A sum of squares for an Anderson impurity model on the complete bipartite graph of 2 + 4 sites

The operator cᵢσ removes an electron of spin σ, with nᵢσ = c†ᵢσcᵢσ and nᵢ = nᵢ↑ + nᵢ↓. Summing over both spins, over all sites and over the bonds 1–3, 1–4, 1–5, 1–6, 2–3, 2–4, 2–5, 2–6, H = −Σ t(c†ᵢσcⱼσ + h.c.) + Σ U nᵢ↑nᵢ↓ + Σ ε nᵢ. There are N particles. Enclose the lowest eigenvalue E₀ for
  (a) t = 3; U = 2 on site 1 and 0 elsewhere; ε = 1 on site 1 and 0 elsewhere; N = 6
  (b) t = 1; U = 8 on site 1 and 0 elsewhere; ε = −4 on site 1 and 0 elsewhere; N = 6

Bounds are rounded outwards (lower ones down, upper ones up). Percentages come from the rounded numbers as printed.

(a) The aim is to write the energy as a constant plus squares A†A, whose means cannot be negative. H is unchanged by complex conjugation, ↑ ↔ ↓ and the site permutations (3 4 5 6) and (3 4). Average the ground state over the group that these generate, and write ≃ between operators that then have equal means. Then H ≃ 2n₁↑ − 48c†₁↑c₃↑ − 48c†₂↑c₃↑ + 2n₁↑n₁↓. Take
  A₁ = 3c₁↑ + 3c₂↑ − 2c₃↑ − 2c₄↑ − 2c₅↑ − 2c₆↑
    A₁†A₁ = 9n₁↑ + 9n₂↑ + 4n₃↑ + 4n₄↑ + 4n₅↑ + 4n₆↑ + (9c†₁↑c₂↑ − 6c†₁↑c₃↑ − 6c†₁↑c₄↑ − 6c†₁↑c₅↑ − 6c†₁↑c₆↑ − 6c†₂↑c₃↑ − 6c†₂↑c₄↑ − 6c†₂↑c₅↑ − 6c†₂↑c₆↑ + 4c†₃↑c₄↑ + 4c†₃↑c₅↑ + 4c†₃↑c₆↑ + 4c†₄↑c₅↑ + 4c†₄↑c₆↑ + 4c†₅↑c₆↑ + h.c.) ≃ 9n₁↑ + 9n₂↑ + 16n₃↑ + 18c†₁↑c₂↑ − 48c†₁↑c₃↑ − 48c†₂↑c₃↑ + 48c†₃↑c₄↑
  A₂ = 3c†₁↑ + 3c†₂↑ + 2c†₃↑ + 2c†₄↑ + 2c†₅↑ + 2c†₆↑
    A₂†A₂ = 34 − 9n₁↑ − 9n₂↑ − 4n₃↑ − 4n₄↑ − 4n₅↑ − 4n₆↑ − (9c†₁↑c₂↑ + 6c†₁↑c₃↑ + 6c†₁↑c₄↑ + 6c†₁↑c₅↑ + 6c†₁↑c₆↑ + 6c†₂↑c₃↑ + 6c†₂↑c₄↑ + 6c†₂↑c₅↑ + 6c†₂↑c₆↑ + 4c†₃↑c₄↑ + 4c†₃↑c₅↑ + 4c†₃↑c₆↑ + 4c†₄↑c₅↑ + 4c†₄↑c₆↑ + 4c†₅↑c₆↑ + h.c.) ≃ 34 − 9n₁↑ − 9n₂↑ − 16n₃↑ − 18c†₁↑c₂↑ − 48c†₁↑c₃↑ − 48c†₂↑c₃↑ − 48c†₃↑c₄↑
Let W = A₁†A₁ + A₂†A₂, and compare it with the energy term by term:
operator | coefficient in W | in 2H
c†₁↑c₃↑ | −48 − 48 = −96 | −96
c†₂↑c₃↑ | −48 − 48 = −96 | −96
n₁↑n₁↓ | 0 | 4
n₁↑ | 9 − 9 = 0 | 4
c†₁↑c₂↑ | 18 − 18 = 0 | 0
n₂↑ | 9 − 9 = 0 | 0
n₃↑ | 16 − 16 = 0 | 0
c†₃↑c₄↑ | 48 − 48 = 0 | 0
1 | 34 | 0
So 2H ≃ W − 34 + 4n₁↑ + 4n₁↑n₁↓. As ⟨W⟩ ≥ 0 and products of n's have means in [0, 1] and the other terms in [−½, ½], E₀ ≥ −17.

For an upper bound, take the product (unnormalized; a ket lists its sites' occupations 0, ↑, ↓ or 2, and its own creation operators stand in the order of those sites, ↑ before ↓):
  3|2↑0⟩ − 3|20↑⟩ − 3|↑20⟩ − 3|↑↑↓⟩ − 3|↑↓↑⟩ + 3|↑02⟩ + 6|↓↑↑⟩ − 5|02↑⟩ + 5|0↑2⟩ on sites 1, 3 and 6, with ⟨c†₁↑c₃↑⟩ = ⟨c†₁↓c₃↓⟩ = ⟨c†₁↑c₆↑⟩ = ⟨c†₁↓c₆↓⟩ = 12/35, ⟨n₁↑n₁↓⟩ = 9/70, ⟨n₁↑⟩ = ⟨n₁↓⟩ = 27/70
  3|2↑0⟩ − 3|20↑⟩ − 2|↑20⟩ − 2|↑↑↓⟩ − 2|↑↓↑⟩ + 2|↑02⟩ + 4|↓↑↑⟩ − 3|02↑⟩ + 3|0↑2⟩ on sites 2, 4 and 5, with ⟨c†₂↑c₄↑⟩ = ⟨c†₂↓c₄↓⟩ = ⟨c†₂↑c₅↑⟩ = ⟨c†₂↓c₅↓⟩ = 6/17
The blocks are created one after another. Between two of them, hopping has mean 0, and densities are independent. This gives −24·(12/35) − 24·(6/17) = −9936/595 from the hopping, 2·(9/70) = 9/35 from the interaction and 2·(27/70) = 27/35 from the site terms. So ⟨H⟩ = −1332/85 ≤ −15.6705.

Hence −17 ≤ E₀ ≤ −15.6705, a gap of 8.0% of the energy that the trial state gains by hopping (16.699). Numerically (uncertified) E₀ ≈ −16.4225, so the upper bound has 57% of the slack.

(b) Average as before. Then H ≃ −8n₁↑ − 16c†₁↑c₃↑ − 16c†₂↑c₃↑ + 8n₁↑n₁↓. Take
  A₁ = 5c₁↑ + 6c₂↑ − 4c₃↑ − 4c₄↑ − 4c₅↑ − 4c₆↑ + n₁↓c₁↑
    A₁†A₁ = 25n₁↑ + 36n₂↑ + 16n₃↑ + 16n₄↑ + 16n₅↑ + 16n₆↑ + 11n₁↑n₁↓ + (30c†₁↑c₂↑ − 20c†₁↑c₃↑ − 20c†₁↑c₄↑ − 20c†₁↑c₅↑ − 20c†₁↑c₆↑ − 24c†₂↑c₃↑ − 24c†₂↑c₄↑ − 24c†₂↑c₅↑ − 24c†₂↑c₆↑ + 16c†₃↑c₄↑ + 16c†₃↑c₅↑ + 16c†₃↑c₆↑ + 16c†₄↑c₅↑ + 16c†₄↑c₆↑ + 16c†₅↑c₆↑ + 6n₁↓c†₁↑c₂↑ − 4n₁↓c†₁↑c₃↑ − 4n₁↓c†₁↑c₄↑ − 4n₁↓c†₁↑c₅↑ − 4n₁↓c†₁↑c₆↑ + h.c.) ≃ 25n₁↑ + 36n₂↑ + 64n₃↑ + 60c†₁↑c₂↑ − 160c†₁↑c₃↑ − 192c†₂↑c₃↑ + 192c†₃↑c₄↑ + 11n₁↑n₁↓ + 12n₁↑c†₁↓c₂↓ − 32n₁↑c†₁↓c₃↓
  A₂ = 6c†₁↑ − c†₂↑ − 6n₁↓c†₁↑
    A₂†A₂ = 37 − 36n₁↑ − 36n₁↓ − n₂↑ + 36n₁↑n₁↓ + (6c†₁↑c₂↑ − 6n₁↓c†₁↑c₂↑ + h.c.) ≃ 37 − 72n₁↑ − n₂↑ + 12c†₁↑c₂↑ + 36n₁↑n₁↓ − 12n₁↑c†₁↓c₂↓
  A₃ = 7c†₁↑ + 6c†₂↑ + 4c†₃↑ + 4c†₄↑ + 4c†₅↑ + 4c†₆↑ − 2n₁↓c†₁↑
    A₃†A₃ = 149 − 49n₁↑ − 24n₁↓ − 36n₂↑ − 16n₃↑ − 16n₄↑ − 16n₅↑ − 16n₆↑ + 24n₁↑n₁↓ − (42c†₁↑c₂↑ + 28c†₁↑c₃↑ + 28c†₁↑c₄↑ + 28c†₁↑c₅↑ + 28c†₁↑c₆↑ + 24c†₂↑c₃↑ + 24c†₂↑c₄↑ + 24c†₂↑c₅↑ + 24c†₂↑c₆↑ + 16c†₃↑c₄↑ + 16c†₃↑c₅↑ + 16c†₃↑c₆↑ + 16c†₄↑c₅↑ + 16c†₄↑c₆↑ + 16c†₅↑c₆↑ − 12n₁↓c†₁↑c₂↑ − 8n₁↓c†₁↑c₃↑ − 8n₁↓c†₁↑c₄↑ − 8n₁↓c†₁↑c₅↑ − 8n₁↓c†₁↑c₆↑ + h.c.) ≃ 149 − 73n₁↑ − 36n₂↑ − 64n₃↑ − 84c†₁↑c₂↑ − 224c†₁↑c₃↑ − 192c†₂↑c₃↑ − 192c†₃↑c₄↑ + 24n₁↑n₁↓ + 24n₁↑c†₁↓c₂↓ + 64n₁↑c†₁↓c₃↓
  A₄ = c†₁↓c₆↓ − 4n₁↑n₁↓
    A₄†A₄ = n₆↓ + 16n₁↑n₁↓ − n₁↓n₆↓ − (4n₁↑c†₁↓c₆↓ + h.c.) ≃ n₃↑ + 16n₁↑n₁↓ − n₁↑n₃↑ − 8n₁↑c†₁↓c₃↓
Let W = A₁†A₁ + 2A₂†A₂ + A₃†A₃ + 4A₄†A₄:
operator | in W | in 24H
c†₁↑c₃↑ | −160 − 224 = −384 | −384
c†₂↑c₃↑ | −192 − 192 = −384 | −384
n₁↑n₁↓ | 11 + 2·36 + 24 + 4·16 = 171 | 192
n₁↑ | 25 + 2·(−72) − 73 = −192 | −192
c†₁↑c₂↑ | 60 + 2·12 − 84 = 0 | 0
n₂↑ | 36 + 2·(−1) − 36 = −2 | 0
n₁↑c†₁↓c₂↓ | 12 + 2·(−12) + 24 = 12 | 0
n₃↑ | 64 − 64 + 4 = 4 | 0
c†₃↑c₄↑ | 192 − 192 = 0 | 0
n₁↑c†₁↓c₃↓ | −32 + 64 + 4·(−8) = 0 | 0
n₁↑n₃↑ | 4·(−1) = −4 | 0
1 | 2·37 + 149 = 223 | 0
So 24H ≃ W − 223 + 2n₂↑ − 4n₃↑ + 21n₁↑n₁↓ + 4n₁↑n₃↑ − 12n₁↑c†₁↓c₂↓. Thus E₀ ≥ (−223 − 4 − 6)/24 = −233/24 ≥ −9.7084.

For an upper bound, take the product:
  |220⟩ − |2↑↓⟩ + |2↓↑⟩ + |202⟩ + 3|↑2↓⟩ + 3|↑↓2⟩ − 3|↓2↑⟩ − 3|↓↑2⟩ + 2|022⟩ on sites 1, 3 and 6, with ⟨c†₁↑c₃↑⟩ = ⟨c†₁↓c₃↓⟩ = ⟨c†₁↑c₆↑⟩ = ⟨c†₁↓c₆↓⟩ = 3/11, ⟨n₁↑n₁↓⟩ = 1/11, ⟨n₁↑⟩ = ⟨n₁↓⟩ = 1/2
  4|200⟩ + 3|↑↓0⟩ + 3|↑0↓⟩ − 3|↓↑0⟩ − 3|↓0↑⟩ + 2|020⟩ + 2|0↑↓⟩ − 2|0↓↑⟩ + 2|002⟩ on sites 2, 4 and 5, with ⟨c†₂↑c₄↑⟩ = ⟨c†₂↓c₄↓⟩ = ⟨c†₂↑c₅↑⟩ = ⟨c†₂↓c₅↓⟩ = 6/17
This gives −8·(3/11) − 8·(6/17) = −936/187 from the hopping, 8·(1/11) = 8/11 from the interaction and −8·(1/2) = −4 from the site terms. So ⟨H⟩ = −1548/187 ≤ −8.2780.

Hence −9.7084 ≤ E₀ ≤ −8.2780, a gap of 29% of the energy that the trial state gains by hopping (5.005). Numerically E₀ ≈ −8.7527, so the lower bound has 67% of the slack.